A waveguide of width 3 with three bulges

x | 0 | 6 | 8 | 12 | 13 | 16 | 20 | 26 | 30 | 33
ceiling | 3 | 6 | 6 | 4 | 1 | 4 | 2 | 2 | 4 | 3
floor | 0 | 0 | 0 | 0 | 0 | 0 | 0 | 0 | 0 | 0

Two hard walls run straight between these heights, and level beyond them. Bound the eigenvalues λₙ of −∇² below the continuum.

Bounds are rounded outwards (lower ones down, upper ones up), and all levels with the potential V are rounded down. Gaps and percentages come from the printed numbers.

The continuum's edge is π²/9 = 1.096623. A cross-section of width w costs at least V = π²/w², so the lowest level of −f″ + Vf is a lower bound. Trial states f(x) times the local transverse ground state instead see W = V + (π²(a² + ab + b²)/3 + (a − b)²/4)/w², where a and b are the floor's and ceiling's slopes. So every level of −f″ + Wf is an upper bound (Born–Huang).

x | w | a, b | Ww²
0 to 6 | 3 to 6 | 0, 1/2 | 13π²/12 + 1/16 = 10.75
6 to 8 | 6 | 0, 0 | π² = 9.870
8 to 12 | 6 to 4 | 0, −1/2 | 13π²/12 + 1/16 = 10.75
12 to 13 | 4 to 1 | 0, −3 | 4π² + 9/4 = 41.73
13 to 16 | 1 to 4 | 0, 1 | 4π²/3 + 1/4 = 13.41
16 to 20 | 4 to 2 | 0, −1/2 | 13π²/12 + 1/16 = 10.75
20 to 26 | 2 | 0, 0 | π² = 9.870
26 to 30 | 2 to 4 | 0, 1/2 | 13π²/12 + 1/16 = 10.75
30 to 33 | 4 to 3 | 0, −1/3 | 28π²/27 + 1/36 = 10.26

At the energy edge − κ², the solution that decays on the left starts with f′/f = κ. By Sturm, a level lies lower exactly if f has a node or ends with f′/f < −κ. In unit steps, integrate with each step's least V at κ = 0.86, and with its largest W at κ = 0.81. The integration carries unrounded values.

to x | w there | least V | f′/f | largest W | f′/f
1 | 7/2 | 0.806 | 0.715 | 1.195 | 0.858
2 | 4 | 0.617 | 0.575 | 0.878 | 0.709
3 | 9/2 | 0.487 | 0.451 | 0.672 | 0.557
4 | 5 | 0.395 | 0.338 | 0.531 | 0.419
5 | 11/2 | 0.326 | 0.229 | 0.430 | 0.287
6 | 6 | 0.274 | 0.116 | 0.356 | 0.154
7 | 6 | 0.274 | 0.028 | 0.274 | −0.019
8 | 6 | 0.274 | −0.056 | 0.274 | −0.199
9 | 11/2 | 0.274 | −0.150 | 0.356 | −0.360
10 | 5 | 0.326 | −0.213 | 0.430 | −0.581
11 | 9/2 | 0.395 | −0.223 | 0.531 | −1.131
12 | 4 | 0.487 | −0.124 | 0.672 | node
13 | 1 | 0.617 | 0.130 | 41.728 | –
14 | 2 | 2.467 | 1.326 | 13.409 | –
15 | 3 | 1.097 | 0.928 | 3.352 | –
16 | 4 | 0.617 | 0.629 | 1.490 | –
17 | 7/2 | 0.617 | 0.550 | 0.878 | –
18 | 3 | 0.806 | 0.636 | 1.195 | –
19 | 5/2 | 1.097 | 0.815 | 1.721 | –
20 | 2 | 1.579 | 1.069 | 2.689 | –
21 | 2 | 2.467 | 1.429 | 2.467 | –
22 | 2 | 2.467 | 1.451 | 2.467 | –
23 | 2 | 2.467 | 1.453 | 2.467 | –
24 | 2 | 2.467 | 1.453 | 2.467 | –
25 | 2 | 2.467 | 1.453 | 2.467 | –
26 | 2 | 2.467 | 1.453 | 2.467 | –
27 | 5/2 | 1.579 | 1.139 | 2.689 | –
28 | 3 | 1.097 | 0.904 | 1.721 | –
29 | 7/2 | 0.806 | 0.724 | 1.195 | –
30 | 4 | 0.617 | 0.578 | 0.878 | –
31 | 11/3 | 0.617 | 0.533 | 0.763 | –
32 | 10/3 | 0.734 | 0.589 | 0.924 | –
33 | 3 | 0.888 | 0.694 | 1.140 | –

The first ends above −0.86 with no node, so no level is below 0.3570. The second has a node, so λ₁ ≤ 0.4406. These and finer steps give these levels, where with V only the first is a bound:

step | levels with V | with W
1 | 0.3689, 0.5929, 0.8487, 0.8512, 0.9650 | 0.4388, 0.7557, 1.0565, 1.0708
1/4 | 0.3843, 0.6323, 0.9040, 0.9100, 1.0738 | 0.4175, 0.7073, 0.9873, 1.0092
1/32 | 0.3893, 0.6442, 0.9215, 0.9271 | 0.4123, 0.6953, 0.9684, 0.9936

Cutting off a lead 1.5 widths down with a Robin wall of coefficient κ leaves a tail that costs at least its threshold minus κ². So λₙ is at least the smaller of that and the cut region's n-th level, which finite elements bound by Lehmann–Goerisch. The same functions, with tails that decay at the rate κ, give upper bounds. Binding is the edge minus the upper bound.

n | κ | lower | upper | binding/edge | gap/binding
1 | 0.8301 | 0.407383 | 0.407384 | 62.9% | 0.00015%
2 | 0.6417 | 0.684678 | 0.684679 | 37.6% | 0.00024%
3 | 0.3779 | 0.953718 | 0.953720 | 13.0% | 0.0014%
4 | 0.3607 | 0.966424 | 0.966428 | 11.9% | 0.0031%

Neumann cuts at x = 0 and 33 leave level 5 at or above 1.215, so exactly four levels lie below the edge. Of the binding energies of the first four, in steps of 1/32, V gives 103%, 110%, 123% and 130%, and W gives 99%, 97%, 90% and 79%.